Flux 0 or π in the spinless t–V model on the two-leg ladder

Spinless fermions move on an infinite one-dimensional lattice with sites A and B in each cell. Each cell's bonds, with the far end's cell offset in brackets, are of two types:
  α (legs): A–A(1), B–B(1)
  β (rungs): A–B
Each site has three bonds.

  H = Σ_bonds [−t T_ij + V n_i n_j],

with T_ij = c†_i c_j + h.c. and n_i = c†_i c_i. Here t = 1 and V = 2. In a second model t has the opposite sign on B–B(1) and A–B, in every cell. Which has the lower ground-state energy per site e, at n = 1/6, 1/4, 1/2, 2/3 and 3/4 fermions per site?

Bounds are rounded outwards (lower ones down, upper ones up), and a tiny safety margin can shift even round values. Gaps come from the printed numbers.

Only the product of signs around a ring matters. The mean diagonal element of the k-th power of the matrix −t_ij sums closed walks of k steps. For k = 2 to 6 it is 3, 0, 19, 0 and 141 in the first model, and 3, 0, 11, 0 and 45 in the second, so rings of four sites tell them apart.

Lower bounds come from Anderson's argument. In a symmetry-averaged state equivalent terms have equal means, so one cell of H − μ Σ n_i has the same mean as any cluster operator h with the same total coefficient for each type of term. That mean is at least the lowest level of h over all particle numbers. All sites are equivalent. In the second model the symmetries may change signs of c, so within a type a hopping on a reversed bond counts with a minus sign. The coefficients are optimized on the sites A0 B0 A1 B1 A2 B2, and then on A0 B0 A1 B1 A2 B2 A3 B3 A4 B4 A5 B5 A6, in 5 s a point. Sites are named by position, so B1 is site B of cell 1. Upper bounds are from matrix-product states of bond dimension up to 56. The gap between the two is given relative to the energy that the upper bound gains over uncorrelated sites, filled at random.

For the first model at n = 1/2, with sites numbered from 1 as listed, the coefficients on six sites, at μ = 2.44, round to
  h = −2(T_13 + T_24 + T_35 + T_46)/4 − 0.37(T_12 + T_56)/2 − 0.63 T_34 + 4(n_1 n_3 + n_2 n_4 + n_3 n_5 + n_4 n_6)/4 − 0.47(n_1 n_2 + n_5 n_6)/2 + 2.47 n_3 n_4 − 0.79(n_1 + n_2 + n_5 + n_6)/4 − 4.09(n_3 + n_4)/2.
With 0, 1, 2, … fermions the lowest levels are about 0.00, −2.88, −3.296, −3.301, −2.93, −2.13, 1.12. The proved minimum gives e ≥ [−3.3009 + 2.44]/2 ≥ −0.4305.

For the second, the coefficients on six sites, at μ = 3, round to
  h = −(T_13 + T_35)/2 + (T_24 + T_46)/2 + 0.05(T_12 + T_56)/2 + 0.95 T_34 + 2(n_1 n_3 + n_3 n_5)/2 + 2(n_2 n_4 + n_4 n_6)/2 − 0.54(n_1 n_2 + n_5 n_6)/2 + 2.54 n_3 n_4 − 0.73(n_1 + n_5)/2 − 0.73(n_2 + n_6)/2 − 2.27 n_3 − 2.27 n_4.
The levels are about 0.00, −3.38, −3.907, −3.907, −3.907, −3.38, 0.00. The proved minimum gives e ≥ [−3.9072 + 3]/2 = −0.4536.

The table's other lower bounds, including all those on 13 sites, come from separate certificates that are not shown. Unless stated otherwise, what follows uses the better lower bound in each row.
n | model | lower bound, 6 sites | lower bound, 13 sites | upper bound | uncorrelated sites | gap
1/6 | first | −0.5001 | −0.4421 | −0.4295 | 0.0833 | 2.5%
1/6 | second | −0.3727 | −0.3486 | −0.3356 | 0.0833 | 3.1%
1/4 | first | −0.5592 | −0.5276 | −0.5110 | 0.1875 | 2.4%
1/4 | second | −0.5050 | −0.4643 | −0.4472 | 0.1875 | 2.7%
1/2 | first | −0.4305 | −0.3176 | −0.3081 | 0.7500 | 0.90%
1/2 | second | −0.4536 | −0.4052 | −0.3994 | 0.7500 | 0.50%
2/3 | first | 0.4168 | 0.4726 | 0.4960 | 1.3333 | 2.8%
2/3 | second | 0.3785 | 0.4740 | 0.4997 | 1.3333 | 3.1%
3/4 | first | 0.9408 | 0.9724 | 0.9890 | 1.6875 | 2.4%
3/4 | second | 0.9950 | 1.0357 | 1.0528 | 1.6875 | 2.7%

The second energy minus the first lies, at
  n = 1/6: between −0.3486 + 0.4295 = 0.0809 and −0.3356 + 0.4421 = 0.1065, so the first model is lower.
  n = 1/4: between −0.4643 + 0.5110 = 0.0467 and −0.4472 + 0.5276 = 0.0804, so the first model is lower.
  n = 1/2: between −0.4052 + 0.3081 = −0.0971 and −0.3994 + 0.3176 = −0.0818, so the second model is lower.
  n = 2/3: between 0.4740 − 0.4960 = −0.022 and 0.4997 − 0.4726 = 0.0271, so these bounds do not decide. The trial energies differ by 0.0037.
  n = 3/4: between 1.0357 − 0.9890 = 0.0467 and 1.0528 − 0.9724 = 0.0804, so the first model is lower.
The 6-site bounds already decide n = 1/6, 1/4 and 3/4. By continuity the two energies cross between n = 1/4 and 1/2, and between n = 1/2 and 3/4.